Ising model on the bcc lattice, with J₁, J₂, J₃, W and h

The infinite bcc lattice consists of the integer points (x, y, z) with all three coordinates even or all odd, with metric R² = x² + y² + z². Each site has a spin σ = ±1, and H = Σ J σᵢσⱼ + Σ W σᵢσⱼσₖ − Σ h σᵢ, counting each pair once, with couplings labelled by symmetry class. W acts on every image of the triangle (0,0,0), (2,0,0), (1,1,1) (12 per site).

class | R² | example | pairs per site
1 | 3 | (0,0,0) to (1,1,1) | 4
2 | 4 | (0,0,0) to (2,0,0) | 3
3 | 8 | (0,0,0) to (2,2,0) | 6

Bound the ground-state energy per site, E₀, for (J₁, J₂, J₃, W, h) = (4, 2, −1, 2, 5), (10, −2, 9, −1, 102), (4, 2, 1, 1, 8), (10, 3, 6, 3, 127) and (6, 2, 3, 1, 18).

With spatial averages M = ⟨σ⟩, C = ⟨σᵢσⱼ⟩ and T = ⟨σᵢσⱼσₖ⟩, the energy per site is E = 4J₁C₁ + 3J₂C₂ + 6J₃C₃ + 12WT − hM. An inequality that holds in every state of a small cluster can be averaged over all the cluster's symmetry images. That makes it a linear constraint on these moments in any configuration, periodic or not. Below, a, b, c, … are the values on a cluster's sites, in order, and brackets give the classes of their pairs. Each step adds a constraint that the last optimum violates, and minimizes E again. The steps were picked from a wider search, with the final certificate known.

For (4, 2, −1, 2, 5), E = −5M + 16C₁ + 6C₂ − 6C₃ + 24T. Term by term, E ≥ −57 at the moments (M, C₁, C₂, C₃, T) = (1, −1, −1, 1, −1).
On the pair a (0,0,0), b (2,0,0) [in class 2], L₁ = ⟨(1−a)(1−b)⟩ = 1 − 2M + C₂ ≥ 0. It was −2 at the last optimum; now linear programming gives E ≥ −52 at (0, −1, −1, 1, −1).
On the triangle a (0,0,0), b (2,0,0), c (1,1,1) [ac, bc in class 1; ab in 2], ⟨(a+b+c)²⟩ = 3 + 4C₁ + 2C₂ ≥ 1, as the sum is odd, so L₂ = 1 + 2C₁ + C₂ ≥ 0. It was −2; now E ≥ −45 at (1, −1, 1, 1, −1).
On (0,0,0), (1,1,1) [in class 1], L₃ = ⟨(1−a)(1−b)⟩ = 1 − 2M + C₁ ≥ 0. It was −2; now E ≥ −40 at (0, −1, 1, 1, −1).
On (0,0,0), (2,0,0), (1,1,1) [ab in class 2; abc in T], ⟨(1−a)(1+b)(1−c) + (1+a)(1−b)(1−c)⟩ = 2 − 2M − 2C₂ + 2T, so L₄ = 1 − M − C₂ + T ≥ 0. It was −1; now E ≥ −39 at (1/3, −1/3, −1/3, 1, −1).
On the tetrahedron a (0,0,0), b (2,0,0), c (1,−1,1), d (1,1,1) [ac, ad, bc, bd in 1; ab, cd in 2], ⟨(a+b+c+d−1)²⟩ = 5 − 8M + 8C₁ + 4C₂ ≥ 1, so L₅ = 1 − 2M + 2C₁ + C₂ ≥ 0. It was −2/3; now E ≥ −38 at (0, −1/2, 0, 1, −1).
On (0,0,0), (2,0,0), (1,1,1) [ac, bc in 1; ab in 2; abc in T], L₆ = ⟨(1+a)(1+b)(1+c)⟩ = 1 + 3M + 2C₁ + C₂ + T ≥ 0. It was −1; now E ≥ −177/5 at (1/5, −1/5, −1/5, 1, −1).
On the tetrahedron a (0,0,0), b (2,0,0), c (1,−1,1), d (1,1,1), add these lines, whose means follow the arrows:
  a + b + c + d → 4M
  2(ac + ad + bc + bd) → 8C₁
  2(ab + cd) → 4C₂
  3(abc + abd + acd + bcd) → 12T
Over 2⁴ states the least sum is −4, so L₇ = 1 + M + 2C₁ + C₂ + 3T ≥ 0. It was −12/5; now E ≥ −41/2 at (1/2, 0, 0, 1, −1/2).
The certificate is E + 41/2 = (9/4)L₁ + (17/4)L₄ + (17/12)L₅ + (79/12)L₇ + 6(1 − C₃), in which no term is negative. From above, a search of periodic cells suggests σ = −1 only where x + y + z ≡ 0 mod 4 (4-site cell, D0₃ order). Per cell 8 of 16, 6 of 12 and 0 of 24 pairs are antiparallel, which matches the optimum, so E₀ = −41/2.
Relative to the ordering energy (a uniformly random configuration’s energy minus this one’s), 41/2, the gap went 178%, 154%, 120%, 95%, 90%, 85%, 73%, 0, and dropping one constraint reopens it to 22% (L₁), 18% (L₄) or 73% (L₇). Dropping just L₅ costs nothing. For general couplings the multipliers are (6J₂ + 12W + h − 8J₁)/4 on L₁, (12W + h − 6J₂)/4 on L₄, (24J₁ − 6J₂ − 36W + h)/12 on L₅, (6J₂ + 36W − h)/12 on L₇ and −6J₃ on (1 − C₃). Varying h alone, the proof holds for −4 ≤ h ≤ 84.

For (10, −2, 9, −1, 102), E = −102M + 40C₁ − 6C₂ + 54C₃ − 12T. With L₁ to L₇, E ≥ −134 at (1, 1, 1, −1, 1).
On (0,0,0), (2,2,0) [in class 3], L₈ = ⟨(1−a)(1−b)⟩ = 1 − 2M + C₃ ≥ 0. It was −2; now E ≥ −112 at (0, −1, 1, −1, 1).
On (0,0,0), (2,0,0), (0,2,0) [ab, ac in 2; bc in 3], (b+c−a)² ≥ 1 gives L₉ = 1 − 2C₂ + C₃ ≥ 0. It was −2; now E ≥ −86 at (0, −1/2, 0, −1, 1).
On (2,0,0), (0,2,0), (0,0,2) [all pairs in class 3], (a+b+c)² ≥ 1 gives L₁₀ = 1 + 3C₃ ≥ 0. It was −2; now E ≥ −238/3 at (1/3, −1/3, 1/3, −1/3, 1).
On the sites of L₆, L₁₁ = ⟨(1−a)(1−b)(1−c)⟩ = 1 − 3M + 2C₁ + C₂ − T ≥ 0. It was −4/3; now E ≥ −190/3 at (1/3, −1/3, 1/3, −1/3, −1/3).
On the centred tetrahedron a (0,0,0), b (2,2,0), c (1,1,1), d (2,0,2), e (0,2,2) [ac, bc, cd, ce in 1; ab, ad, ae, bd, be, de in 3], ⟨(a+b+c+d+e−2)²⟩ = 9 − 20M + 8C₁ + 12C₃ ≥ 1, so L₁₂ = 2 − 5M + 2C₁ + 3C₃ ≥ 0. It was −4/3; now E ≥ −158/3 at (1/3, 1/3, 1/3, −1/3, 1).
On a (0,0,0), b (2,0,0), c (0,2,0), d (1,1,1), e (0,0,2), add:
  a − d − 3(b + c + e) → −9M
  ad + bd + cd + de → 4C₁
  −(ab + ac + ae) → −3C₂
  2(bc + be + ce) → 6C₃
  −(abd + acd + ade) → −3T
Over 2⁵ states the least sum is −5, so L₁₃ = 5 − 9M + 4C₁ − 3C₂ + 6C₃ − 3T ≥ 0. It was −8/3; now E ≥ −46 at (3/5, 1/5, 7/15, 1/5, 1/15).
The certificate is E + 46 = 2L₃ + 6L₈ + 3L₁₁ + 10L₁₂ + 3L₁₃. Take σ = −1 only where 2x + z ≡ 0 mod 5 (5-site cell). Per cell 8 of 20, 4 of 15 and 12 of 30 pairs are antiparallel, which matches the optimum, so E₀ = −46.
Relative to the ordering energy, 46, the gap went 191%, 143%, 87%, 72%, 38%, 14%, 0, and dropping one constraint reopens it to 2.5% (L₈), 4.3% (L₁₁), 23% (L₁₂) or 14% (L₁₃). Dropping just L₃ costs nothing. As C₂ = 7/15 − (13/15)L₃ + (1/5)L₈ + (1/2)L₁₁ + (4/15)L₁₂ − (1/6)L₁₃, any configuration within ε of E₀ has 7/15 − (13/30)ε ≤ C₂ ≤ 7/15 + (1/6)ε.

For (4, 2, 1, 1, 8), E = −8M + 16C₁ + 6C₂ + 6C₃ + 12T. With L₁ to L₁₃, E ≥ −10 at (0, −2/3, 1/3, −2/9, 0).
On (0,0,0), (2,2,0), (1,1,1) [ac, bc in 1; ab in 3], (a+b+c)² ≥ 1 gives L₁₄ = 1 + 2C₁ + C₃ ≥ 0. It was −5/9; now E ≥ −148/15 at (1/15, −1/3, −1/5, −1/3, −1/15).
On the rhombus a (1,−1,−1), b (0,0,0), c (2,0,0), d (1,1,1), add:
  −(a + d) → −2M
  ab + ac + bd + cd → 4C₁
  2ad → 2C₃
  abc + bcd → 2T
Over 2⁴ states the least sum is −2, so L₁₅ = 1 − M + 2C₁ + C₃ + T ≥ 0. It was −2/15; now E ≥ −88/9 at (1/9, −2/9, −1/3, −1/3, −1/9).
On the octahedron a (1,1,−1), b (0,0,0), c (2,0,0), d (0,2,0), e (2,2,0), f (1,1,1), add:
  −2(b + c + d + e) → −8M
  2(ab + ac + ad + ae + bf + cf + df + ef) → 16C₁
  2(bc + bd + ce + de) → 8C₂
  4(be + cd) → 8C₃
  2(abf + acf + adf + aef) + abc + abd + ace + ade + bcf + bdf + cef + def → 16T
Over 2⁶ states the least sum is −8, so L₁₆ = 1 − M + 2C₁ + C₂ + C₃ + 2T ≥ 0. It was −4/9; now E ≥ −8 at (1/3, −1/3, 1/3, 1/3, −1/3).
The certificate is E + 8 = L₇ + L₁₁ + 2L₁₅ + 4L₁₆. Take σ = −1 only where x + y + z ≡ 0, 2 mod 5 (5-site cell). Per cell 14 of 20, 6 of 15 and 12 of 30 pairs are antiparallel, and the moments are (1/5, −2/5, 1/5, 1/5, −1/5), so E₀ = −8.
Relative to the ordering energy, 8, the gap went 25%, 23%, 22%, 0, and dropping one constraint reopens it to 9.1% (L₇), 10% (L₁₅) or 22% (L₁₆). Dropping just L₁₁ costs nothing. The simpler choice of σ = −1 only where x + y + z ≡ 0 mod 3 (3-site cell) has moments (1/3, 0, −1/3, 1/3, −1/3), so the certificate's nonzero term is L₁₅ = 2/3, and it lies 2·(2/3) = 4/3 above the lower bound.

For (10, 3, 6, 3, 127), E = −127M + 40C₁ + 9C₂ + 36C₃ + 36T. With L₁ to L₁₆, E ≥ −1238/17 at (9/17, 1/17, 1/17, 3/17, −7/17).
On the sites of L₁₆, add:
  −3(b + c + d + e) → −12M
  −(ab + ac + ad + ae + bf + cf + df + ef) → −8C₁
  4(be + cd) → 8C₃
  2(abc + abd + ace + ade + bcf + bdf + cef + def) + abf + acf + adf + aef → 20T
Over 2⁶ states the least sum is −8, so L₁₇ = 2 − 3M − 2C₁ + 2C₃ + 5T ≥ 0. It was −24/17; now E ≥ −1424/23 at (9/23, −5/23, 7/23, 3/23, −7/23).
On a (−1,−1,−1), b (1,1,−1), c (0,0,0), d (2,0,0), e (0,2,0), f (1,−1,1), g (−1,1,1), k (1,1,1), l (0,0,2), m (2,2,2), add:
  −2(c + k) − 3(b + d + e + f + g + l) − 4(a + m) → −30M
  2(ac + km) + bc + cf + cg + dk + ek + kl → 10C₁
  −(bk + cd + ce + cl + fk + gk) → −6C₂
  2(ab + af + ag + bf + bg + de + dl + dm + el + em + fg + lm) → 24C₃
  bcd + bce + bck + bdk + bek + cdf + cdk + ceg + cek + cfk + cfl + cgk + cgl + ckl + dfk + egk + fkl + gkl → 18T
Over 2¹⁰ states the least sum is −16, so L₁₈ = 8 − 15M + 5C₁ − 3C₂ + 12C₃ + 9T ≥ 0. It was −24/23; now E ≥ −121/2 at (1/2, 0, 1/3, 1/6, −1/6).
The certificate is E + 121/2 = (889/48)L₃ + (209/16)L₁₁ + (5/3)L₁₂ + (59/8)L₁₇ + (65/48)L₁₈. Take σ = −1 only where 3x − z ≡ 0 mod 8 (4-site cell). Per cell 8 of 16, 4 of 12 and 10 of 24 pairs are antiparallel, which matches the optimum, so E₀ = −121/2.
Relative to the ordering energy, 121/2, the gap went 20%, 2.3%, 0, and dropping one constraint reopens it to 5.0% (L₁₁), 0.52% (L₁₂), 14% (L₁₇) or 2.3% (L₁₈). Dropping just L₃ costs nothing. The simpler choice of σ = −1 only where z ≡ 0 mod 3 (3-site cell, C11b order) has moments (1/3, −1/3, 5/9, 1/9, −1/9), so the certificate's nonzero term is L₁₇ = 4/3, and it lies (59/8)·(4/3) = 59/6 above the lower bound.

For (6, 2, 3, 1, 18), E = −18M + 24C₁ + 6C₂ + 18C₃ + 12T. With L₁ to L₁₈, E ≥ −74/5 at (1/15, −1/3, −1/15, −1/3, 1/15).
On the tetrahedron a (2,0,0), b (0,2,0), c (1,1,1), d (0,0,2) [ac, bc, cd in 1; ab, ad, bd in 3], ⟨(a+b+c+d−1)²⟩ = 5 − 8M + 6C₁ + 6C₃ ≥ 1, so L₁₉ = 2 − 4M + 3C₁ + 3C₃ ≥ 0. It was −4/15; now E ≥ −14 at (0, −1/3, −2/9, −1/3, 1/9).
On a (1,1,−1), b (0,0,0), c (2,0,0), d (0,2,0), e (2,2,0), f (1,−1,1), g (−1,1,1), k (1,1,1), l (3,1,1), m (1,3,1), o (0,0,2), p (2,0,2), r (0,2,2), s (2,2,2), t (1,1,3), add:
  −2(a + b + e + f + g + l + m + p + r + t) − 3(c + d + o + s) − 8k → −40M
  5(ck + dk + ko + ks) + 4(bk + ek + kp + kr) + 2(ac + ad + cf + cl + dg + dm + fo + go + ls + ms + ot + st) + ab + ae + bf + bg + el + em + fp + gr + lp + mr + pt + rt → 72C₁
  2(ak + fk + gk + kl + km + kt) + bc + bd + bo + ce + cp + de + dr + es + op + or + ps + rs → 24C₂
  2(af + ag + al + am + be + bp + br + cd + co + cs + do + ds + ep + er + fg + fl + ft + gm + gt + lm + lt + mt + os + pr) → 48C₃
  abk + aek + bck + bdk + bfk + bgk + bko + cek + ckp + dek + dkr + ekl + ekm + eks + fkp + gkr + klp + kmr + kop + kor + kps + kpt + krs + krt → 24T
Over 2¹⁵ states the least sum is −32, so L₂₀ = 4 − 5M + 9C₁ + 3C₂ + 6C₃ + 3T ≥ 0. It was −4/3; now E ≥ −13 at (1/4, −1/4, 1/6, −1/12, −1/6).
On a (1,1,−1), b (0,0,0), c (2,0,0), d (0,2,0), e (2,2,0), f (1,−1,1), g (−1,1,1), k (1,1,1), l (3,1,1), m (1,3,1), o (0,0,2), p (2,0,2), r (0,2,2), s (1,1,3), add:
  −4(a + f + g + l + m + s) − 6(e + k + p + r) − 8b → −56M
  6bk + 4(ek + kp + kr) + 2(ab + ae + bf + bg + ck + dk + el + em + fp + gr + ko + lp + mr + ps + rs) → 48C₁
  4(be + bp + br) + 2(af + ag + al + am + ep + er + fg + fl + fs + gm + gs + lm + ls + ms + pr) → 42C₃
  2(abk + aek + bfk + bgk + fkp + gkr) + abc + abd + ace + ade + bcf + bdg + bfo + bgo + cel + cfp + clp + dem + dgr + dmr + ekl + ekm + fop + gor + klp + kmr + kps + krs + ops + ors → 36T
Over 2¹⁴ states the least sum is −34, so L₂₁ = 17 − 28M + 24C₁ + 21C₃ + 18T ≥ 0. It was −3/4; now E ≥ −1298/101 at (23/101, −17/101, 19/303, −53/303, −49/303).
On a cluster of 14 sites, optimized weights (not listed), checked on all 2¹⁴ states, give L₂₂ = 21 − 28M + 37C₁ + 10C₂ + 28C₃ + 28T ≥ 0. It was −122/303; now E ≥ −64/5 at (1/5, −1/5, 2/15, −1/5, −2/15).
The certificate is E + 64/5 = (44/305)L₁₂ + (7/122)L₁₈ + (199/122)L₂₀ + (51/305)L₂₁ + (39/305)L₂₂. Take σ = −1 only at (0,2,−2), (2,−2,0), (−2,0,0), (0,0,0), (2,0,0), (−2,2,0), (0,2,0), (−1,−1,1), (1,3,1), (3,3,1), (1,5,1), (2,0,2), (−1,1,3), (1,1,3), (1,3,3), (1,1,5), with periods (4,4,−2), (2,4,4), (2,−4,4) (40-site cell). Per cell 104 of 160, 48 of 120 and 128 of 240 pairs are antiparallel, and the moments are (1/5, −3/10, 1/5, −1/15, −2/15), so −64/5 ≤ E₀ ≤ −62/5. The gap, (44/305)·(1/5) + (7/122)·(9/10) + (199/122)·(1/10) + (51/305)·(2/5) + (39/305)·(7/10) = 2/5, comes from L₁₂ = 1/5, L₁₈ = 9/10, L₂₀ = 1/10, L₂₁ = 2/5 and L₂₂ = 7/10. The search did not close it.
Relative to the ordering energy, 62/5, the gap went 19%, 13%, 4.8%, 3.6%, 3.2%, and dropping one constraint widens it to 3.3% (L₁₈), 13% (L₂₀), 3.4% (L₂₁) or 3.6% (L₂₂). Dropping just L₁₂ costs nothing. The simpler choice of σ = −1 only where 2x − y + 2z ≡ 0, 2, 4 mod 7 (7-site cell) has moments (1/7, −2/7, 1/21, −1/21, −1/7), so the certificate's nonzero terms are L₁₂ = 4/7, L₁₈ = 17/7, L₂₀ = 1/7, L₂₁ = 18/7 and L₂₂ = 11/7, and it lies (44/305)·(4/7) + (7/122)·(17/7) + (199/122)·(1/7) + (51/305)·(18/7) + (39/305)·(11/7) = 38/35 above the lower bound.

The searches whose results were kept took 10 s.